Building Bazley's bound for ¹A₁, ³A₁ and ³B₂ in BeH₂⁴⁺ (isosceles triangle with apex angle 30°, R = 1.25 bohr)

Two electrons move in the continuum around fixed nuclei: H(1) and H(2) are each a distance R from Be, at an angle of 30°, where R = 1.25. In atomic units Ĥ = h₁ + h₂ + 1/r₁₂, with h = −∇²/2 − 1/r_H(1) − 4/r_Be − 1/r_H(2). Energies omit the nuclear repulsion, 1/0.647 + 2·4/1.25 ≈ 7.95. The point group is C2v, with H(1) at (0, 0.32, −0.80), Be at (0, 0, 0.40) and H(2) at (0, −0.32, −0.80). In each of the sectors ¹A₁ (totally symmetric), ³A₁ and ³B₂ (transforming like y), the levels are E₀ ≤ E₁ ≤ …, with each multiplet counted once. Which configurations carry the lower bound on E₀?

Bounds are rounded outwards (lower ones down, upper ones up). Gaps and percentages come from the printed numbers.

The states of h below −1.41 are counted by the eigenvalues above 1 of its Birman–Schwinger kernel. Expanding that in 1518 Sturmians, with a bound on the rest, shows that eigenvalue number 15 is at most 0.948, so there are only 14: 7×a₁ + 3×b₂ + 3×b₁ + a₂. Gaussian orbitals |i⟩ approximate those, and 3×a₁ + 2×b₂ + 2×b₁ more, marked °, allow for correlation. Bounds on their residuals prove h ≥ Σ eᵢ|i⟩⟨i| − 1.41(1 − P), where P projects on all 21. These are the main ones used below, with their radius about the centre of charge, their mean inverse distance from each kind of centre (which shows where they sit) and their e:

orbital | √⟨r²⟩ | ⟨1/r_H(1)⟩ | ⟨1/r_Be⟩ | e
1a₁ | 0.577 | 0.82 | 3.98 | −9.618
2a₁ | 1.02 | 1.62 | 1.06 | −4.655
1b₂ | 1.21 | 0.83 | 1.06 | −3.457
3a₁ | 1.6 | 0.53 | 1.08 | −3.006
4a₁ | 1.6 | 0.89 | 0.84 | −2.316
2b₂ | 1.8 | 0.78 | 0.69 | −2.118
5a₁ | 2.3 | 0.65 | 0.56 | −1.982
3b₂ | 2.7 | 0.45 | 0.53 | −1.676
7a₁ | 3.2 | 0.33 | 0.52 | −1.500
8a₁° | 1.4 | 1.21 | 1.94 | −0.888
4b₂° | 1.5 | 1.45 | 1.07 | −0.718
9a₁° | 1.8 | 1.35 | 1.23 | −0.596
5b₂° | 1.7 | 0.81 | 1.59 | −0.279
10a₁° | 1.6 | 0.66 | 3.26 | 0.258

Without repulsion a configuration has its bare energy, the sum of its e. A state with an electron outside P is only known to lie above −9.618 − 1.41 = −11.028, a ceiling on every bound from these orbitals. Bazley's projection restores part of the repulsion: by Cauchy–Schwarz, 1/r₁₂ is at least the operator that is (Q r₁₂ Q)⁻¹ on a set Q of configurations and 0 elsewhere, so that replacement lowers every level. A bound is set either by an eigenvalue of the matrix inside Q or by something left outside. Q starts from the lowest configuration. Each later step adds the lowest one outside if that holds the bound down, and otherwise the one that gains most at that step. The first few give a certificate: with their bare energies D on a diagonal and a rounded matrix M ≥ Q r₁₂ Q, completing squares in D + M⁻¹ − x leaves as many negative ones as there are eigenvalues below x. That is done with the exact M⁻¹ and shown rounded, without terms under 0.0005, and rounding M and x can leave it a little below the table's row for the same configurations. The conclusions use each table's last row, and not these short certificates.

¹A₁ has 10·11/2 (a₁⊗a₁) + 5·6/2 (b₂⊗b₂) + 5·6/2 (b₁⊗b₁) + 1·2/2 (a₂⊗a₂) = 86 configurations. From above, 128 correlated Gaussians give −16.9062, which leaves 2.3298 to recover from bare (1a₁)².

added to Q | its bare energy | bound set by | E₀ ≥ | recovered
(1a₁)² | −9.618 − 9.618 = −19.236 | Q's matrix | −17.420 | 77.9%
1a₁ 3a₁ | −9.618 − 3.006 = −12.624 | Q's matrix | −17.383 | 79.5%
1a₁ 10a₁° | −9.618 + 0.258 = −9.360 | Q's matrix | −17.333 | 81.7%
1a₁ 7a₁ | −9.618 − 1.500 = −11.118 | Q's matrix | −17.294 | 83.4%
1a₁ 2a₁ | −9.618 − 4.655 = −14.273 | Q's matrix | −17.268 | 84.5%
1a₁ 9a₁° | −9.618 − 0.596 = −10.214 | Q's matrix | −17.258 | 84.9%
1a₁ 5a₁ | −9.618 − 1.982 = −11.600 | Q's matrix | −17.243 | 85.5%
all 86 |  | Q's matrix | −17.120 | 90.8%

For the first three, with x = −17.338:

rows of M | rows of M⁻¹, to four decimals | diagonal of D + M⁻¹ − x
0.552  −0.132  −0.108 | 1.9146  0.2336  0.2408 | 0.0166
−0.132  1.353  −0.263 | 0.2336  0.8031  0.2123 | 5.5171
−0.108  −0.263  1.114 | 0.2408  0.2123  0.9711 | 8.9491

The quadratic form is about 8.949(v₃ + 0.027v₁ + 0.024v₂)² + 5.512(v₂ + 0.041v₁)² + 0.0007v₁². Outside Q nothing is below 1a₁ 2a₁ at −14.273, so E₀ ≥ −17.338, against the table's −17.333.

³A₁ has 10·9/2 (a₁⊗a₁) + 5·4/2 (b₂⊗b₂) + 5·4/2 (b₁⊗b₁) = 65 configurations. From above, 256 correlated Gaussians give −13.4081, which leaves 0.8649 to recover from bare 1a₁ 2a₁.

added to Q | its bare energy | bound set by | E₀ ≥ | recovered
1a₁ 2a₁ | −9.618 − 4.655 = −14.273 | Q's matrix | −13.496 | 89.8%
1a₁ 4a₁ | −9.618 − 2.316 = −11.934 | Q's matrix | −13.482 | 91.5%
1a₁ 5a₁ | −9.618 − 1.982 = −11.600 | Q's matrix | −13.474 | 92.4%
1a₁ 9a₁° | −9.618 − 0.596 = −10.214 | Q's matrix | −13.465 | 93.4%
1a₁ 8a₁° | −9.618 − 0.888 = −10.506 | Q's matrix | −13.455 | 94.6%
2a₁ 3a₁ | −4.655 − 3.006 = −7.661 | Q's matrix | −13.450 | 95.2%
2a₁ 8a₁° | −4.655 − 0.888 = −5.543 | Q's matrix | −13.446 | 95.6%
all 65 |  | Q's matrix | −13.423 | 98.3%

For the first three, with x = −13.476:

rows of M | rows of M⁻¹, to four decimals | diagonal of D + M⁻¹ − x
1.288  −0.237  0.203 | 0.8052  0.1039  −0.0615 | 0.0082
−0.237  1.714  −0.208 | 0.1039  0.6033  0.0452 | 2.1453
0.203  −0.208  2.308 | −0.0615  0.0452  0.4428 | 2.3188

The quadratic form is about 2.319(v₃ − 0.027v₁ + 0.020v₂)² + 2.144(v₂ + 0.049v₁)² + 0.0014v₁². Outside Q nothing is below 1a₁ 3a₁ at −12.624, so E₀ ≥ −13.476, against the table's −13.474.

³B₂ has 10·5 (a₁⊗b₂) + 5·1 (b₁⊗a₂) = 55 configurations. From above, 256 correlated Gaussians give −12.1733, which leaves 0.9017 to recover from bare 1a₁ 1b₂.

added to Q | its bare energy | bound set by | E₀ ≥ | recovered
1a₁ 1b₂ | −9.618 − 3.457 = −13.075 | Q's matrix | −12.274 | 88.8%
1a₁ 3b₂ | −9.618 − 1.676 = −11.294 | Q's matrix | −12.255 | 90.9%
1a₁ 5b₂° | −9.618 − 0.279 = −9.897 | Q's matrix | −12.234 | 93.3%
1a₁ 2b₂ | −9.618 − 2.118 = −11.736 | Q's matrix | −12.228 | 93.9%
1b₂ 3a₁ | −3.457 − 3.006 = −6.463 | Q's matrix | −12.222 | 94.6%
1a₁ 4b₂° | −9.618 − 0.718 = −10.336 | Q's matrix | −12.220 | 94.8%
1b₂ 10a₁° | −3.457 + 0.258 = −3.199 | Q's matrix | −12.218 | 95.0%
all 55 |  | Q's matrix | −12.195 | 97.6%

For the first three, with x = −12.235:

rows of M | rows of M⁻¹, to four decimals | diagonal of D + M⁻¹ − x
1.248  −0.314  −0.178 | 0.8651  0.1521  0.1793 | 0.0251
−0.314  2.522  −0.624 | 0.1521  0.4729  0.2321 | 1.4139
−0.178  −0.624  1.388 | 0.1793  0.2321  0.8478 | 3.1858

The quadratic form is about 3.186(v₃ + 0.056v₁ + 0.073v₂)² + 1.397(v₂ + 0.100v₁)² + 0.0012v₁². Outside Q nothing is below 1a₁ 2b₂ at −11.736, so E₀ ≥ −12.235, against the table's −12.234.

Taking out of the full Q every configuration with an orbital of one symmetry lowers the bounds by:

orbitals | ¹A₁ | ³A₁ | ³B₂
a₁ | 2.116 (to bare (1a₁)²) | 0.850 (to bare 1a₁ 2a₁) | 0.880 (to bare 1a₁ 1b₂)
b₂ | 0.024 | 0.003 | 0.880 (to bare 1a₁ 1b₂)
b₁ | 0.025 | 0.003 | 0.001
a₂ | under 0.001 | unused | 0.001

The full bounds took 12 s. In the vector that attains each (uncertified), the slack comes from the projected repulsion and from replacing h by e. Those two parts reach from the unrounded bound up to that vector's own true energy, and so need not add up to the gap to the Gaussians' upper bound. That gap is also given relative to the ionization energy (the ion's ground energy, from a separate trial function, less this level's upper bound: −9.616 + 16.906 = 7.290 for ¹A₁, −9.616 + 13.408 = 3.792 for ³A₁, −9.616 + 12.173 = 2.557 for ³B₂).

sector | leading weights | true − projected repulsion | ⟨h₁ + h₂⟩ − bare | gap
¹A₁ | (1a₁)² 0.988, 1a₁ 2a₁ 0.0045, 1a₁ 3a₁ 0.0031 | 2.2511 − 2.0315 = 0.2196 | 0.0160 | 0.2138 (2.9%)
³A₁ | 1a₁ 2a₁ 0.990, 1a₁ 4a₁ 0.0043, 1a₁ 5a₁ 0.0016 | 0.8362 − 0.8244 = 0.0118 | 0.0083 | 0.0149 (0.39%)
³B₂ | 1a₁ 1b₂ 0.975, 1a₁ 3b₂ 0.011, 1a₁ 2b₂ 0.0093 | 0.8525 − 0.8326 = 0.0199 | 0.0109 | 0.0217 (0.85%)